Raising a lower bound a few operators at a time: one C–C σ bond and one C–H σ bond of cycloheptatriene with its C7–H15 bond stretched to 2.55 Å

Cycloheptatriene (C₇H₈, SMILES C1=CC=CC=CC1, with its heavy atoms numbered from the left), with its C7–H15 bond stretched from 1.09 to 2.55 Å. Bond lengths in Å: C1–C7 1.50. We keep 4 electrons in 4 atom-centred combinations of RHF/6-31G orbitals, and freeze the other 46. They are 1 = sp(C1→C7), 2 = sp(C7→C1), 3 = p(C7→H15), 4 = s(H15).

Let a_p and b_p remove an up and a down electron from orbital p, and E_pq = a_p†a_q + b_p†b_q. Then H = Σ h_pq E_pq + ½ Σ (pq|rs) (E_pq E_rs − δ_qr E_ps) is defined by these rounded integrals, with h_pq = h_qp and (pq|rs) = (qp|rs) = (rs|pq). Any others are set to zero. That can drop small repulsion integrals. With that and the rounding, this H is only a model of the active space. Energies are in millihartree.
h11 = −1436, h22 = −1610, h33 = −1400, h44 = −1056, h12 = −492, h13 = 30, h14 = −2, h23 = −81, h24 = 6, h34 = −40
(11|11) = 813, (11|22) = 500, (11|33) = 351, (11|44) = 179, (22|22) = 806, (22|33) = 555, (22|44) = 213, (33|33) = 547, (33|44) = 242, (44|44) = 571
(12|12) = 13, (13|13) = 4, (23|23) = 53, (34|34) = 6
(11|12) = 15, (11|13) = −23, (11|14) = −5, (11|23) = −2, (11|24) = 2, (11|34) = −15, (22|12) = 16, (22|14) = −2, (22|23) = 6, (22|34) = −26, (33|12) = −4, (33|13) = 10, (33|23) = 19, (33|34) = −15, (44|13) = 4, (44|14) = 4, (44|23) = 13, (44|34) = −6
(12|13) = −2, (14|23) = 2, (23|24) = −4, (23|34) = 2

E₀ is the lowest energy of this finite-basis H for N↑ = 2 up and N↓ = 2 down electrons. Write u_p = a_p†a_p and d_p = b_p†b_p for the occupations. ⟨H⟩ is linear in the moments, the expectation values of normal-ordered products, which make up the reduced density matrices (RDMs). As H is real, we can take the state to be real, so that a product and its adjoint have the same moment. We also average every state over exchanging up and down, so that ⟨d1⟩ = ⟨u1⟩ and so on. Minimizing ⟨H⟩ over all values of the moments that meet a chosen set of necessary conditions is a semidefinite program, and gives a lower bound (the variational 2-RDM method, or bootstrap).

The N-representability conditions that we impose are:
- Sum rules: ⟨(N↑ − 2)X⟩ = ⟨(N↓ − 2)X⟩ = 0, where X is 1, a_p†a_q or b_p†b_q.
- Products of occupations have the moments of some probability distribution over determinants. Any other moment has the box bounds ±0.5.
- The square O†O has ⟨O†O⟩ ≥ 0 for every real combination O of the operators in a chosen basis, so that their moment matrix ⟨A†B⟩ is positive semidefinite. It has a block for each way of changing N↑ and N↓, up to exchanging them: a†a (with b†b and 1), a†b, aa, ba, a†a†, a†b†, a and a†. Complete blocks give the P (pair), Q (hole pair) and G (particle–hole) conditions.

This H is small enough to diagonalize, so we do that first. To make a trial state, we take the main kets of the exact lowest state, and optimize and round their amplitudes. This trial state, which we don't normalize, gives an upper bound. In its kets, pq creates the singlet pair a_p†b_q† + a_q†b_p†, and pp creates a_p†b_p†.
ψ = 50|12 34⟩ + 43|11 34⟩ + 41|22 34⟩ + 30|12 44⟩ + 28|22 44⟩ + 23|11 44⟩ + 18|12 33⟩ + 17|11 33⟩ + 14|22 33⟩ − 6|14 22⟩ + 5|11 24⟩ + 2|13 44⟩ + 2|14 23⟩ + |11 23⟩ − |13 22⟩ − |14 33⟩ + |23 44⟩
Its energy is U ≈ −4383.206, and its correlation energy, counted from the determinant of its most occupied natural orbitals, is 69. The orbitals hold 1.01, 0.99, 0.90 and 1.09 electrons, each rounded separately. By the gap we mean U minus the lower bound, and by a gain or loss a rise or fall of the lower bound. We also solve with complete blocks beforehand, and use that bound and E₀ to judge our progress and decide when to stop.

We start with an empty basis. The bound is then −5299.

At each step we look for single operators or small groups that would rule out the current minimizer, and shortlist them, mainly by cheap estimates that use ψ. We try each candidate by solving again, and keep the one that raises the bound most per operator. Those that we show or work through are picked afterwards: the winner, and a sample that favours large gains and violations. Choices are made before rounding, and ties or very near ties are broken arbitrarily. Gains, losses and computed bounds follow from the rounded gaps, so a very small gain or loss shows as zero. Moments, matrix entries, weights and other diagnostics are each rounded from unrounded values, so they can disagree in the last digits, or show as zero when small. Numbers are computed in floating point unless they are called proved. Proved bounds are rounded outwards, and the windows between them come from the printed numbers, as do percentages. By the minimizer we mean the optimal moments, taken near their analytic centre if they aren't unique.

Step 1. The gap is 916. We try 22 candidates, and show 5.
The off-diagonal moments that lower the minimizer's energy most, relative to ψ, are ⟨a2†a3⟩ = 0.5 (0.03 in ψ; coefficient −324 in ⟨H⟩, counting every term with this moment), ⟨a1†a3⟩ = −0.5 (−0.02 in ψ; coefficient 120 in ⟨H⟩) and ⟨a2†b2†b3a3⟩ = −0.5 (0.00 in ψ; coefficient 106 in ⟨H⟩).
Gains from some candidates: a1†b1 and a1†b3 → 81; a2†a4† and a3†a4† → 26; a1†b1† and a3†b1† → 89; a3†b2† and a3†b3† → 24; a1, a2 and a3 → 136.
A larger group can help where its members can't. So when progress is slow, we may also add many of a block's operators at once, and repeatedly drop those that the certificate needs least. Of the groups along the way that are small enough for one step (never over 14) and keep over 15% of the gain that the pruning starts with, we take the one that gains most per operator. Blocks that are hardly violated or lack fewer than four operators are left out. A dash means that the operators added gain too little to be worth pruning, or that pruning left no such group.
block | lowest eigenvalue if complete | missing operators | gain from all | group left by pruning | its gain | per operator
a†a | −5.0 | 33 | 901 | 1, u1, a1†a2, a2†a1, a2†a3, d1, b1†b3, b2†b3, b3†b2 | 449 | 50
a†b | −2.1 | 16 | 796 | a1†b2, a1†b3, a1†b4, a2†b1, a2†b2, a2†b3, a2†b4, a3†b1, a3†b2, a3†b3, a3†b4, a4†b1, a4†b2, a4†b3 | 729 | 52
aa | −1.1 | 6 | 240 | a2a1, a3a1, a4a1, a3a2, a4a2, a4a3 | 240 | 40
ba | −3.2 | 16 | 502 | b1a1, b2a1, b3a1, b2a2, b1a3, b2a3, b3a3, b1a4, b2a4, b3a4 | 432 | 43
a†a† | −1.1 | 6 | 240 | a1†a2†, a1†a3†, a1†a4†, a2†a3†, a2†a4†, a3†a4† | 240 | 40
a†b† | −2.2 | 16 | 594 | a1†b1†, a2†b1†, a2†b2†, a2†b3†, a3†b1†, a3†b2†, a3†b3†, a4†b1†, a4†b2†, a4†b3†, a4†b4† | 554 | 50
a | −1.0 | 4 | 152 | a1, a2, a3 | 136 | 45
We keep a1†b2, a1†b3, a1†b4, a2†b1, a2†b2, a2†b3, a2†b4, a3†b1, a3†b2, a3†b3, a3†b4, a4†b1, a4†b2 and a4†b3.

The dual solution is a certificate: it writes ⟨H⟩ as the bound plus nonnegative terms, such as weighted squares. A term's slack is its value in ψ, so the slacks add up to the gap and show where the bound, or ψ, falls short. In a tight certificate, an operator's square can therefore have a large weight only if the operator nearly annihilates ψ. A certificate's split into squares isn't unique, so squares that we quote in different places can come from different splits.

Step 2. The gap is 186.5. We try 22 candidates.
Off the diagonal, the energy is lowered most by ⟨u2a3†a4⟩ = 0.5 (0.19 in ψ; coefficient −88 in ⟨H⟩), ⟨u4a2†a3⟩ = −0.47 (0.01 in ψ; coefficient 52 in ⟨H⟩) and ⟨a1†b2†b1a2⟩ = −0.5 (0.29 in ψ; coefficient 26 in ⟨H⟩).
As a check, we then solve for each operator not yet in block a†b, with these gains: a1†b1 → 55.0; a4†b4 → 28.9.
The best of these is also the best of our candidates. We keep a1†b1, which flips the spin in sp(C1→C7). The operator a1†b1 + a2†b1 puts an electron into the bonding combination of sp(C1→C7) and sp(C7→C1), φ1 + φ2 (where φ_p is orbital p), which already holds 0.99 up electrons. So its square averages to only 0.0068 in ψ, against 0.29 for a1†b1 alone. The new certificate has a1†b1 in the square of a1†b2 − 0.82 a1†b1 − 0.46 a2†b1 − 0.2 a1†b3 + …, with weight 278, and its cross terms with a1†b1 supply −458 of the coefficient −1968 of ⟨a1†a2⟩ in ⟨H⟩.

In tables, O combines the new operators, and perhaps some already in the basis, so that its square has a negative average at the minimizer.

Step 3. The gap is 131.5. We try 22 candidates, and show 8.
Off the diagonal, the energy is lowered most by ⟨u2a3†a4⟩ = 0.5 (0.19 in ψ; coefficient −88 in ⟨H⟩), ⟨u4a2†a3⟩ = −0.48 (0.01 in ψ; coefficient 52 in ⟨H⟩) and ⟨a3†b4†b3a4⟩ = −0.5 (0.40 in ψ; coefficient 12 in ⟨H⟩).
The minimizer has ⟨u4a2†a3⟩ = −0.48 (0.01 in ψ; coefficient 52 in ⟨H⟩), ⟨u2⟩ = 0.51, ⟨u3⟩ = 0.46, ⟨u4⟩ = 0.54, ⟨u2u4⟩ = 0.33, ⟨u3u4⟩ = 0.03 and ⟨a2†a3⟩ = 0.02. For O = a3†a4† + 0.8 a2†a4†,
⟨O†O⟩ = [1 − ⟨u3⟩ − ⟨u4⟩ + ⟨u3u4⟩] + 0.64[1 − ⟨u2⟩ − ⟨u4⟩ + ⟨u2u4⟩] + 1.6[⟨u4a2†a3⟩ − ⟨a2†a3⟩] = 0.03 + 0.18 − 0.80 = −0.59, against 0.11 in ψ.
Adding a2†a4† and a3†a4† gains 20.9.
Other candidates:
add | O | ⟨O†O⟩ | in ψ | gain
a3†a2, a4†a2 | a4†a2 + 0.8 a3†a2 | −0.39 | 0.091 | 6.9
b3†b2, b4†b2 | b4†b2 + 0.8 b3†b2 | −0.39 | 0.091 | 6.9
a4†b4 | a3†b3 − a3†b4 − a4†b4 | −1.0 | 0.77 | 11.1
a2a1, a3a1 | a2a1 − 0.8 a3a1 | −0.59 | 0.11 | 20.9
a2a1, a3a1, a3a2, a4a3 | a3a2 − 0.9 a3a1 + 0.7 a4a3 + 0.6 a2a1 | −2.5 | 0.01 | 50.3
a1†a2†, a1†a3† | a1†a2† − 0.7 a1†a3† | −0.47 | 0.14 | 19.0
a1†a2†, a1†a4†, a2†a4† | a1†a2† + 0.9 a1†a4† + 0.8 a2†a4† | −2.1 | 0.01 | 16.4
We keep a2a1, a3a1, a3a2 and a4a3. The operator a3a1 − a3a2 takes an electron from the antibonding combination of sp(C1→C7) and sp(C7→C1), φ1 − φ2, which holds only 0.010 up electrons. So its square averages to only 0.0055 in ψ, against 0.23 for a3a1 alone. The new certificate has a3a1 in the square of a2a1 − 0.54 a3a1 + 0.31 a3a2 + 0.15 a4a3, with weight 48, and its cross terms with a3a1 supply all of the coefficient −16 of ⟨u3a1†a2⟩ in ⟨H⟩.

Step 4. The gap is 81.2. We try 22 candidates, and show 9.
(a) The minimizer has ⟨a3†b4†b3a4⟩ = −0.5 (0.40 in ψ; coefficient 12 in ⟨H⟩), ⟨u2a3†a4⟩ = 0.5 (0.19 in ψ; coefficient −88 in ⟨H⟩), ⟨u2⟩ = 0.51, ⟨u3⟩ = 0.46, ⟨u3u4⟩ = 0.04 and ⟨d2a3†a4⟩ = 0.22. For O = b4†b3 + 0.8 a4†a3 − 0.8 d2,
⟨O†O⟩ = 1.64[⟨u3⟩ − ⟨u3u4⟩] + 0.64⟨u2⟩ + 1.6⟨a3†b4†b3a4⟩ − 1.6⟨u2a3†a4⟩ − 1.28⟨d2a3†a4⟩ = 0.69 + 0.33 − 0.80 − 0.80 − 0.28 = −0.86, against 1.1 in ψ.
Adding a4†a3, d2 and b4†b3 gains 8.3.
(b) The minimizer has ⟨u2u3⟩ = 0.15 and ⟨u2u4⟩ = 0.32. For O = a3a2 − 0.8 a4a2,
⟨O†O⟩ = ⟨u2u3⟩ + 0.64⟨u2u4⟩ − 1.6⟨u2a3†a4⟩ = 0.15 + 0.20 − 0.80 = −0.45, against 0.086 in ψ.
Adding a4a2 gains 9.9.
(c) The minimizer has ⟨u4⟩ = 0.53, ⟨u3d3⟩ = 0.04, ⟨u3d4⟩ = 0.39, ⟨u4d4⟩ = 0.11, ⟨a3†a4⟩ = 0.43, ⟨d3a3†a4⟩ = 0.18 and ⟨d4a3†a4⟩ = 0.25. For O = a3†b3 − a3†b4 − a4†b4,
⟨O†O⟩ = [⟨u3⟩ − ⟨u3d3⟩] + [⟨u4⟩ − ⟨u3d4⟩] + [⟨u4⟩ − ⟨u4d4⟩] − 2[⟨a3†a4⟩ − ⟨d3a3†a4⟩] + 2⟨a3†b4†b3a4⟩ − 2⟨d4a3†a4⟩ = 0.42 + 0.14 + 0.42 − 0.50 − 1.00 − 0.50 = −1.02, against 0.77 in ψ.
Adding a4†b4 gains 11.1.
Gains from other candidates: a1†a3 and a1†a4 → 6.7; b3†b2 and b4†b2 → 6.7; a4a1 → 0.0; b3a3, b4a3 and b3a4 → 20.3; a1†a3† and a1†a4† → 7.8; a1†a3†, a1†a4† and a2†a4† → 9.6.
We keep a4†b4, which flips the spin in s(H15). To see why a4†b3 and a4†b4 go together, note that a4†b3|12 33⟩ = a4†b4|12 34⟩. These kets have amplitudes 18 and 50 in ψ, so they cancel in a4†b3 − 0.36 a4†b4. Its square averages to 0.00052 in ψ, against 0.054 for a4†b3 alone. The new certificate has a4†b4 in the square of a4†b3 − 0.25 a4†b4 + 0.19 a3†b4 + 0.07 a3†b3 + …, with weight 350, and its cross terms with a4†b4 supply all of the coefficient 12 of ⟨a3†b4†b3a4⟩ in ⟨H⟩.

If a square averages to −v at the minimizer, forcing it up to zero should raise the bound by about kv²/2, where k is its stiffness. A new operator often gains more than that, since it allows other squares too. One extra solve gives the stiffness of every square: 1/k = gᵀ(∇²Φ)⁻¹g, where g is the gradient of that average with respect to the independent moments, and Φ = −μ Σ log det is the interior-point solver's barrier, summed over the blocks and scalar inequalities, at the central path's point with μ = gap/200. These estimates can be a poor guide, so we leave them out at steps where box bounds account for much of the gap.

Step 5. The gap is 70.1. We try 22 candidates, and show 9.
Off the diagonal, the energy is lowered most by ⟨u2a3†a4⟩ = 0.5 (0.19 in ψ; coefficient −88 in ⟨H⟩), ⟨a3†a4⟩ = 0.43 (0.39 in ψ; coefficient −160 in ⟨H⟩) and ⟨u4a2†a3⟩ = −0.07 (0.01 in ψ; coefficient 52 in ⟨H⟩).
The minimizer has ⟨u2a3†a4⟩ = 0.5 (0.19 in ψ; coefficient −88 in ⟨H⟩), ⟨u2⟩ = 0.51, ⟨u2u3⟩ = 0.15 and ⟨u2u4⟩ = 0.33. For O = b4†b2 + 0.8 b3†b2,
⟨O†O⟩ = [⟨u2⟩ − ⟨u2u4⟩] + 0.64[⟨u2⟩ − ⟨u2u3⟩] − 1.6⟨u2a3†a4⟩ = 0.18 + 0.23 − 0.80 = −0.39, against 0.091 in ψ.
Adding b3†b2 and b4†b2 would give the enlarged matrix the lowest eigenvalue −0.24, whose eigenvector's square has stiffness 2000, which suggests a gain of 58. They gain 6.7.
Other candidates:
add | lowest eigenvector of the enlarged matrix | eigenvalue −v | eigenvector's square in ψ | k | kv²/2 | gain
b1†b3, b1†b4 | 0.8 b1†b3 − 0.6 b1†b4 | −0.24 | 0.052 | 2000 | 58 | 6.7
a4a1 | 0.7 a4a3 + 0.5 a3a2 − 0.4 a3a1 − 0.3 a4a1 + … | −0.016 | 0.015 | 28 | <0.1 | 0.0
a4a2 | 0.7 a4a2 − 0.5 a3a2 − 0.4 a3a1 + 0.2 a2a1 + … | −0.37 | 0.071 | 210 | 14 | 9.9
b1a1, b2a1 | 0.9 b1a1 − 0.5 b2a1 | −0.033 | 0.020 | 18000 | 10 | 16.1
b1a1, b1a2 | 0.9 b1a1 − 0.5 b1a2 | −0.033 | 0.020 | 18000 | 10 | 16.1
a1†a3†, a1†a4† | 0.8 a1†a4† + 0.6 a1†a3† | −0.27 | 0.052 | 2200 | 80 | 7.8
a1†a3†, a1†a4†, a2†a3† | 0.7 a1†a4† + 0.7 a1†a3† + 0.4 a2†a3† | −0.35 | 0.042 | 11 | 0.7 | 11.6
a1†b1†, a2†b1† | 0.9 a1†b1† + 0.5 a2†b1† | −0.033 | 0.013 | 18000 | 10 | 15.2
We keep a4a2, which takes a pair from sp(C7→C1) and s(H15).

Step 6. The gap is 60.2. We try 24 candidates, and show 7.
Slack in each block or other part of the certificate, leaving out any that rounds to zero: determinants 28, a†b 29, aa 3.
Terms with most slack, taking at most one from each block: the square of a2†b1 − 0.76 a1†b2 + 0.65 a1†b1 − 0.38 a2†b2 + … with weight 258 has 17; 178⟨u2u3d2d4⟩ has 14; 153⟨u1u4d1d4⟩ has 3.8.
The minimizer has ⟨a1†a4†a3a2⟩ = 0 (0.18 in ψ; coefficient 0 in ⟨H⟩). For A = a1†a3†, B = a1†a4† and C = a2†a3†,
⟨A†A⟩ = 1 − ⟨u1⟩ − ⟨u3⟩ + ⟨u1u3⟩ = 0.33
⟨A†B⟩ = −⟨a3†a4⟩ + ⟨u1a3†a4⟩ = −0.22, ⟨B†B⟩ = 1 − ⟨u1⟩ − ⟨u4⟩ + ⟨u1u4⟩ = 0.15
⟨A†C⟩ = −⟨a1†a2⟩ + ⟨u3a1†a2⟩ = −0.26, ⟨B†C⟩ = ⟨a1†a4†a3a2⟩ = 0, ⟨C†C⟩ = 1 − ⟨u2⟩ − ⟨u3⟩ + ⟨u2u3⟩ = 0.17
So O = A + 0.9B + 0.9C has ⟨O†O⟩ = −0.27, against 0.14 in ψ.
Adding a1†a3†, a1†a4† and a2†a3† would give eigenvalue −0.11 and stiffness 6.3, so we expect less than 0.1. They gain 3.9.
Other candidates:
add | eigenvector | −v | in ψ | k | kv²/2 | gain
a4a1 | 0.6 a4a1 − 0.4 a4a2 + 0.4 a3a2 + 0.3 a2a1 + … | −0.16 | 0.018 | 12 | 0.2 | 7.3
b1a1, b2a1 | 0.9 b1a1 − 0.5 b2a1 | −0.032 | 0.019 | 19000 | 10 | 16.1
b1a1, b1a2 | 0.9 b1a1 − 0.5 b1a2 | −0.032 | 0.019 | 19000 | 10 | 16.1
b1a1, b2a2 | 0.7 b1a1 − 0.7 b2a2 | −0.031 | 0.0048 | 17000 | 8.2 | 10.2
a1†a3†, a2†a3†, a3†a4† | 0.6 a3†a4† + 0.6 a2†a3† + 0.5 a1†a3† | −0.10 | 0.007 | 520 | 2.6 | 6.1
a1†b1†, a2†b1† | 0.9 a1†b1† + 0.5 a2†b1† | −0.032 | 0.012 | 19000 | 10 | 15.1
We keep b1a1 and b2a1. The operator b2a1 − b1a1 takes an electron from the antibonding combination of sp(C7→C1) and sp(C1→C7), φ2 − φ1, which holds only 0.010 down electrons. So its square averages to only 0.0084 in ψ, against 0.29 for b2a1 alone. The new certificate has b2a1 in the square of b1a1 − 0.74 b2a1, with weight 605.

Step 7. The gap is 44.1. We try 24 candidates, and show 11.
Terms with most slack: 154⟨u1u4d2d4⟩ has 7; 77⟨u2u3d2d4⟩ has 6.
(a) The minimizer has ⟨u2d2⟩ = 0.170 (0.21 in ψ), ⟨u1d2⟩ = 0.318 and ⟨d2a1†a2⟩ = 0.247. For O = b2a2 − 0.7 b2a1,
⟨O†O⟩ = ⟨u2d2⟩ + 0.49⟨u1d2⟩ − 1.4⟨d2a1†a2⟩ = 0.1700 + 0.1558 − 0.3458 = −0.0200, against 0.010 in ψ.
Adding b2a2 would give eigenvalue −0.013 and stiffness 21000, so we expect 1.8. It gains 3.1.
(b) The minimizer has ⟨a3†a4⟩ = 0.43 (0.39 in ψ; coefficient −160 in ⟨H⟩) and ⟨u4⟩ = 0.557 (0.547 in ψ). For A = a4†b4† and B = a3†b4†,
⟨A†A⟩ = 1 − 2⟨u4⟩ + ⟨u4d4⟩ = 0.055
⟨A†B⟩ = −⟨a3†a4⟩ + ⟨d4a3†a4⟩ = −0.162, ⟨B†B⟩ = 1 − ⟨u3⟩ − ⟨u4⟩ + ⟨u3d4⟩ = 0.37
So O = A + 0.4B has ⟨O†O⟩ = −0.015, against 0.0008 in ψ.
Adding a3†b4† and a4†b4† would give eigenvalue −0.013 and stiffness 22000, so we expect 1.9. They gain 3.3.
(c) The minimizer has ⟨a1†a4†a3a2⟩ = 0 (0.18 in ψ; coefficient 0 in ⟨H⟩), ⟨u1u4⟩ = 0.17 (0.28 in ψ), ⟨u2u3⟩ = 0.11, ⟨u2u4⟩ = 0.37, ⟨u4a1†a2⟩ = 0.29 and ⟨u2a3†a4⟩ = 0.20. For O = a4a1 − a4a2 + 0.9 a3a2,
⟨O†O⟩ = ⟨u1u4⟩ + ⟨u2u4⟩ + 0.81⟨u2u3⟩ − 2⟨u4a1†a2⟩ + 1.8⟨a1†a4†a3a2⟩ − 1.8⟨u2a3†a4⟩ = 0.17 + 0.37 + 0.09 − 0.58 + 0.00 − 0.36 = −0.31, against 0.17 in ψ.
Adding a4a1 would give eigenvalue −0.14 and stiffness 4.6, so we expect less than 0.1. It gains 8.7.
Gains from other candidates: b3a1 → 1.0; b2a2, b3a3 and b3a4 → 5.0; b3a3 and b4a3 → 4.0; b3a3 and b4a4 → 3.2; a1†a3†, a1†a4† and a2†a3† → 6.2; a1†a3† and a2†a3† → 6.2; a1†b1†, a2†b1† and a3†b3† → 5.0; a4†b3† and a4†b4† → 3.3.
We keep a4a1, which takes a pair from sp(C1→C7) and s(H15). The operator a4a1 − a4a2 takes an electron from the antibonding combination of sp(C1→C7) and sp(C7→C1), φ1 − φ2, which holds only 0.010 up electrons. So its square averages to only 0.0076 in ψ, against 0.28 for a4a1 alone. The new certificate has a4a1 in the square of a4a1 − 0.86 a4a2 − 0.05 a4a3 + 0.005 a2a1 + …, with weight 219, and its cross terms with a4a1 supply 2.2 of the coefficient 8 of ⟨u1a2†a4⟩ in ⟨H⟩.

Step 8. The gap is 35.4. We try 22 candidates, and show 5.
Slack by part: determinants 7.6, a†b 15.8, aa 7.2, ba 4.8.
Off the diagonal, the energy is lowered most by ⟨a2†b2†b3a3⟩ = −0.030 (0.001 in ψ; coefficient 106 in ⟨H⟩), ⟨a2†a3⟩ = 0.041 (0.031 in ψ; coefficient −324 in ⟨H⟩), ⟨a3†a4⟩ = 0.404 (0.387 in ψ; coefficient −160 in ⟨H⟩) and ⟨a2†b3†b2a3⟩ = −0.027 (−0.009 in ψ; coefficient 106 in ⟨H⟩).
Gains from some candidates: b2a2 → 1.6; b2a2 and b3a3 → 2.9; b2a2, b3a3 and b3a4 → 4.0; b3a2 → 0.9; a4†b3† and a4†b4† → 2.0.
We again try pruning whole blocks.
block | lowest eigenvalue if complete | missing operators | gain from all | group left by pruning | its gain | per operator
a†a | −0.14 | 33 | 31.3 | u1, u4, d1, b1†b2, b2†b1, d2, d4 | 24.5 | 3.5
ba | −0.036 | 14 | 6.9 | b3a1, b2a2, b2a3, b3a3, b3a4, b4a4 | 5.8 | 1.0
a†b† | −0.035 | 16 | 7.1 | a4†b3†, a4†b4† | 2.0 | 1.0
We keep u1, u4, d1, b1†b2, b2†b1, d2 and d4.

Step 9. The gap is 10.94. We try 47 candidates, and show 11.
Terms with most slack: the square of a2†b3 + 0.9 a1†b3 + 0.52 a1†b2 − 0.47 a3†b4 + … with weight 120 has 3.0; the square of d2 + 0.79 b1†b2 − 0.67 b2†b1 − 0.5 d1 + … with weight 539 has 1.5.
(a) The minimizer has ⟨a1†b1†b3a3⟩ = −0.039 (0.00 in ψ; coefficient 8 in ⟨H⟩), ⟨u1d1⟩ = 0.199 (0.217 in ψ), ⟨u1d2⟩ = 0.299, ⟨u3d3⟩ = 0.048, ⟨d1a1†a2⟩ = 0.244 and ⟨a1†b2†b3a3⟩ = −0.005. For O = b1a1 − 0.8 b2a1 + 0.6 b3a3,
⟨O†O⟩ = ⟨u1d1⟩ + 0.64⟨u1d2⟩ + 0.36⟨u3d3⟩ − 1.6⟨d1a1†a2⟩ + 1.2⟨a1†b1†b3a3⟩ − 0.96⟨a1†b2†b3a3⟩ = 0.199 + 0.191 + 0.017 − 0.390 − 0.047 + 0.005 = −0.025, against 0.023 in ψ.
Adding b3a3 would give eigenvalue −0.012 and stiffness 11000, so we expect 0.79. It gains 1.10.
(b) The minimizer has ⟨u3d4⟩ = 0.40, ⟨d3a3†a4⟩ = 0.144, ⟨a1†b1†b4a3⟩ = 0.002 and ⟨a1†b2†b3a4⟩ = 0.03. For O = b3a3 + 0.8 b1a1 − 0.5 b2a1 − 0.3 b3a4,
⟨O†O⟩ = ⟨u3d3⟩ + 0.64⟨u1d1⟩ + 0.25⟨u1d2⟩ + 0.09⟨u3d4⟩ + 1.6⟨a1†b1†b3a3⟩ − ⟨a1†b2†b3a3⟩ − 0.6⟨d3a3†a4⟩ − 0.8⟨d1a1†a2⟩ − 0.48⟨a1†b1†b4a3⟩ + 0.3⟨a1†b2†b3a4⟩ = 0.286 (diagonal) − 0.331 (cross terms) = −0.045, against 0.014 in ψ.
Adding b3a3 and b3a4 would give eigenvalue −0.024 and stiffness 11000, so we expect 3.2. They gain 2.68, and separately they gain 1.10 and 0.08.
Gains from other candidates: the constant → 0.81; a3†a1 → 0.45; a3†a2 → 0.49; b3†b4 → 0.27; b4†b3 → 0.39; b2a2, b3a3 and b4a3 → 2.76; b2a2, b3a3 and b3a4 → 2.79; b3a3 and b4a3 → 2.65; b4a4 → 0.05.
We keep b3a3 and b3a4. Note that b3a3|12 33⟩ = b3a4|12 34⟩. These kets have amplitudes 18 and 50 in ψ, so they cancel in b3a3 − 0.36 b3a4. Its square averages to 0.00023 in ψ, against 0.054 for b3a3 alone. The new certificate has b3a4 in the square of b3a3 − 0.36 b3a4 + 0.2 b1a1 − 0.07 b2a1, with weight 246.

With 33 operators added, the bound is −4391.47 and the gap is 8.26. We stop here to keep the program small.

To judge what completing one block would gain, we can add up kv²/2 over the negative eigenvectors that it would have at the last minimizer:
block | lowest eigenvalue | Σ kv²/2 | gain
a†a | −0.022 | 4.6 | 5.57
ba | −0.010 | 1.4 | 1.84
a†a† | 0 | 0 | 0.00
a†b† | −0.036 | 3.4 | 3.29
Completing every block, which gives all of P, Q and G, would leave a gap of 1.477. Adding the T1 and T2 conditions as well, ⟨O†O + OO†⟩ ≥ 0 for every cubic O, would leave 0.170.

A cheaper search takes the candidate with the highest score per operator at each step, without trying the others. Let −v be the lowest eigenvalue that the candidate's block would have at the minimizer, and s the average in ψ of that eigenvector's square. From the same start, each score picks up to 14 operators, and stops sooner if it finds no candidate that fits. These are its picks, and the gap after each:
By the violation v: a1†b4† and a4†b4† → 900; a3†b4† → 864; a3†b3† → 858; a2†b3† → 830; a1†b1† → 822; a1†b3† → 696; a2†b4† → 651; a2†b2† → 558; a2†b1† → 444; a4†b3† → 428; a1†b2† → 397; a4†b2† → 376; a3†b1† → 368.
By the relative violation v/(v + s): a2a1 and a4a3 → 912; a3a1 → 886; a4a2 → 848; a3a2 → 826; a4a1 → 676; a1†b2† and a2†b2† → 672; a1†b1† → 602; a2†b1† → 599; a2†b3† → 580; a1†b3† → 509; a3†b3† → 427; a2†b4† → 422.
By their product v²/(v + s): a1†b2†, a2†b1† and a2†b2† → 912; a1†b1† → 839; a1†b3† → 746; a2†b3† → 727; a3†b3† → 646; a4†b1, a4†b2, a4†b3 and a4†b4 → 442; a4†b3† → 427; a4†b2† → 402; a1†b4† → 374.
The search above, which also added many operators at once and pruned them, left 186.5 after 14 operators.

For a proof in whole numbers, we take the conditions that we chose, and leave out operators or split blocks wherever that loses little. We then search for whole numbers near their sum-of-squares certificate for 10⟨H⟩, by lattice reduction and simulated annealing, having found nothing good enough for 2⟨H⟩ or 4⟨H⟩. Each Gram matrix Z below is given by its lower triangle. It is positive semidefinite, since in Gaussian elimination no pivot is negative, and a zero pivot has only zeros beside it, and so Σ Z_AB ⟨A†B⟩ ≥ 0.

d2: 5632
b1†b2: 4496 3593
b2†b1: −3892 −3106 2690
d1: −2934 −2345 2027 1531
u1: −1547 −1235 1069 806 425
u4: −896 −716 619 467 246 143
d4: −666 −532 460 347 183 106 79
Pivots: 5632, 3.9, 0.19, 0.37, 0.03, 0.02, 0

a3†b4: 2693
a4†b3: −60 2610
a1†b2: 0 4 2350
a1†b1: 215 −215 −1508 1381
a3†b3: −1473 471 −206 −40 1062
a1†b3: 185 −30 37 421 −38 1042
a2†b1: −44 0 −130 333 206 198 1014
a2†b2: 467 −387 522 −130 −530 210 −660 921
a2†b3: −105 51 300 145 147 814 291 61 722
a3†b2: 188 65 −74 −105 −177 −606 −300 169 −530 671
a3†b1: 54 −185 −158 256 55 479 353 −210 389 −552 515
a2†b4: 399 45 132 70 −132 34 64 172 34 53 3 370
a1†b4: −14 −13 107 26 82 −113 95 64 −41 108 −62 309 332
a4†b2: −45 −309 0 −70 92 28 −132 67 27 48 −34 0 11 295
a4†b4: 175 −493 −33 0 −60 −30 33 0 −26 26 30 68 62 171 204
a4†b1: 13 151 −95 98 −82 −116 92 −64 −108 41 −25 −11 0 −224 −118 189
Pivots: 2693, 2609, 2350, 380, 164, 493, 560, 0.72, 2.2, 117, 1.8, 12, 0.32, 4.4, 0.06, 0.02

a2a1: 4264
a3a2: −116 463
a3a1: −532 −375 425
a4a2: 58 −71 −40 306
a4a3: −40 80 18 −272 250
a4a1: 0 0 69 −223 196 170
Pivots: 4264, 460, 29, 3.2, 5.5, 0.81

b3a3: 2402
b1a1: 519 1137
b2a1: −217 −891 715
b3a4: −864 −178 71 311
Pivots: 2402, 1025, 0.15, 0.08

Sum rules: (N↑ − 2)(590 a1†a2 − 232 a1†a3 + 36 a1†a4 + 1064 a2†a3 + 80 a2†a4 − 738 a3†a4 + 364 b1†b2 + 434 b1†b3 + 48 b1†b4 + 700 b2†b3 + 478 b2†b4 − 876 b3†b4)
Subtract the averages of all these from 10⟨H⟩. For example, these coefficients of 10⟨H⟩ split as follows:
⟨a1†a2⟩: −19680 = −12474 (a†a) − 5888 (a†b) − 1318 (sum rules)
⟨a3†a4⟩: −1600 = −4090 (a†b) + 2490 (sum rules)
⟨d1a1†a2⟩: 600 = −332 (a†a) + 2350 (a†b) − 1782 (ba) + 364 (sum rules)
⟨d2a1†a2⟩: 640 = 276 (a†b) + 364 (sum rules)
⟨u2a3†a4⟩: −880 = −142 (aa) − 738 (sum rules)
⟨d2a3†a4⟩: −1040 = −164 (a†b) − 876 (sum rules)
The part of the remainder that has only occupations is −36465⟨u1⟩ − 45662⟨u2⟩ − 33436⟨u3⟩ − 24941⟨u4⟩ + 17627⟨u1u2⟩ + 6515⟨u1u3⟩ + 2224⟨u1u4⟩ + 6762⟨u1d1⟩ + 15743⟨u1d2⟩ + 8577⟨u1d3⟩ + 2801⟨u1d4⟩ + 9577⟨u2u3⟩ + 5286⟨u2u4⟩ + 8981⟨u2d2⟩ + 12493⟨u2d3⟩ + 6717⟨u2d4⟩ + 4470⟨u3u4⟩ + 4130⟨u3d3⟩ + 9832⟨u3d4⟩ + 5702⟨u4d4⟩.
Its lowest values on determinants, each averaged with its image under the exchange of up and down, are −43917 on u1u3d1d3, −43917 on u1u3d2d3, −43917 on u1u3d1d4, −43917 on u1u3d2d4, −43917 on u2u3d2d3, −43917 on u1u4d2d3, −43917 on u2u3d2d4, −43917 on u1u4d1d4, −43917 on u1u4d2d4 and −43917 on u2u4d2d4.
Every other moment cancels.
So E₀ ≥ −43917/10. The computed bound was −4391.47, so this shorter proof gives up 0.23.

With the trial state, we have proved −4391.70 ≤ E₀ ≤ −4383.20, a window of 8.50, or 12% of ψ's correlation energy. Our earlier diagonalization gave E₀ ≈ −4383.38, so the lower bound is off by 8.32 and the upper by 0.18.